Magnetization steps of spins 3/2 on a ring of 5 with a dangling site on each vertex

All 10 sites have spin s = 3/2. H = Σ J Sᵢ·Sⱼ over 10 bonds:
J = 2 on 1–6, 2–7, 3–8, 4–9, 5–10
J = 1 on 1–2, 1–5, 2–3, 3–4, 4–5
Bound the lowest energy E(S) of each total spin. With M the total Sᶻ, which M are provably the ground state's in H − hM?

Bounds on E(S) are rounded outwards (lower ones down, upper ones up), and the largest ε is rounded up. Gaps, steps and percentages come from the printed numbers.

The polarized state has E(15) = 5×2.25 + 5×4.5 = 33.75. A magnon Σ uᵢS⁻ᵢ lowers this by ε if εuᵢ = Σⱼ J sⱼ(uᵢ − uⱼ). Here Σⱼ J sⱼ is 6 on {1…5} and 3 on {6…10}, which leads to ε(ε − 6)(ε⁴ − (39/2)ε³ + (459/4)ε² − (405/2)ε + 405/4)² = 0. The largest ε is the top root of ε⁴ − (39/2)ε³ + (459/4)ε² − (405/2)ε + 405/4, just under 9.7587 (2-fold). With each spin split into 2s spins 1/2, magnons are bosons whose hard cores and SᶻSᶻ repulsion (J > 0) only raise the energy, so E(15 − k) ≥ 33.75 − 9.7587k, and ε is the saturation field.

For S = 10, split H − 6M into solvable pieces, whose minima add up to a lower bound. S(A) sums the spins on the sites A, and a ⊗ b → c gives the sizes of two spins and of their sum. M′ is a piece's own M:
  S₁·S₂ − M′ is least at 3/2 ⊗ 3/2 → 0: −3.75 − 1×0 = −3.75; likewise S₁·S₅, S₂·S₃, S₃·S₄ and S₄·S₅
  2 S₁·S₆ − 4M′ is least at 3/2 ⊗ 3/2 → 1: 2×(−2.75) − 4×1 = −9.5; likewise S₂·S₇, S₃·S₈, S₄·S₉ and S₅·S₁₀
The pieces' fields total 4 + 2×1 = 6 on 1…5; 4 on 6…10. The field missing on single spins costs at most 5×2×(3/2) = 15. The sum is −5×3.75 − 5×9.5 − 15 = −81.25, so at M = S, E(S) ≥ −81.25 + 6S.

A moment bound minimizes ⟨H⟩ requiring only ⟨O†O⟩ ≥ 0 for spin polynomials O of a given degree (at degree 3, scalars and vectors on connected sites), and that S² acts as S(S+1) in the moments used. From degree 2 it also uses two facts about a sector's lowest state: ⟨[H, Sᵢ·Sⱼ×Sₖ]⟩ = 0, and ⟨[O, [H, O]]⟩ ≥ 0 for O = Σ c Sᵢ·Sⱼ. At S = 10 the sizes are 7 (<0.1 s), 128 (0.1 s) and 288 (0.3 s) moments. Certified bounds on E(S), with the pieces retuned for each S:
S | multiplets | magnons ≥ | pieces ≥ | degree 1 ≥ | degree 2 ≥ | degree 3 ≥ | trial ≤
14 | 9 | 23.991 | 21.750 | 3.922 | 23.463 | 23.958 | 23.992
13 | 45 | 14.232 | 9.750 | −4.579 | 13.938 | 14.430 | 14.823
12 | 165 | 4.473 | −1.250 | −12.320 | 5.179 | 5.795 | 6.355
11 | 485 | −5.285 | −11.250 | −19.308 | −2.819 | −2.092 | −1.414
10 | 1197 | −15.044 | −21.250 | −25.549 | −10.055 | −9.240 | −8.582
9 | 2553 | −24.803 | −26.500 | −31.056 | −16.530 | −15.655 | −14.822
8 | 4785 | −34.561 | −30.500 | −35.846 | −22.247 | −21.343 | −20.455
7 | 7965 | −44.320 | −34.500 | −39.944 | −27.208 | −26.313 | −25.379
6 | 11,845 | −54.079 | −38.250 | −43.384 | −31.421 | −30.573 | −29.614
5 | 15,753 | −63.837 | −41.250 | −46.207 | −34.905 | −34.138 | −33.248
4 | 18,657 | −73.596 | −42.750 | −48.461 | −37.689 | −37.029 | −36.094
3 | 19,425 | −83.355 | −44.250 | −50.194 | −39.814 | −39.276 | −38.407
2 | 17,225 | −93.114 | −45.750 | −51.450 | −41.333 | −40.913 | −40.132
1 | 11,925 | −102.872 | −47.250 | −52.267 | −42.295 | −41.948 | −41.398
0 | 4269 | −112.631 | −48.750 | −52.670 | −42.737 | −42.422 | −42.358

Relative to the spectrum's width, about 33.75 + 42.358 = 76.108, the worst gaps to the trial energies are 92% for magnons (at S = 0), 17% for pieces (at S = 10), 26% for degree 1 (at S = 14), 2.4% for degree 2 (at S = 7) and 1.3% for degree 3 (at S = 6).

M = S is lowest wherever its trial energy − hS is below the lower bound − hS′ of every other spin S′. That proves these steps below saturation:
  M = 0 between h = 0 and −41.948 + 42.358 = 0.41
  M = 13 between h = 14.823 − 5.795 = 9.028 and 23.991 − 14.823 = 9.168
  M = 14 between h = 23.992 − 14.43 = 9.562 and 33.75 − 23.992 = 9.758
The widest of these, at M = 0, spans 4.2% of the saturation field. The table leaves M = 1, 2, 3, 4, 5, 6, 7, 8, 9, 10, 11 and 12 undecided.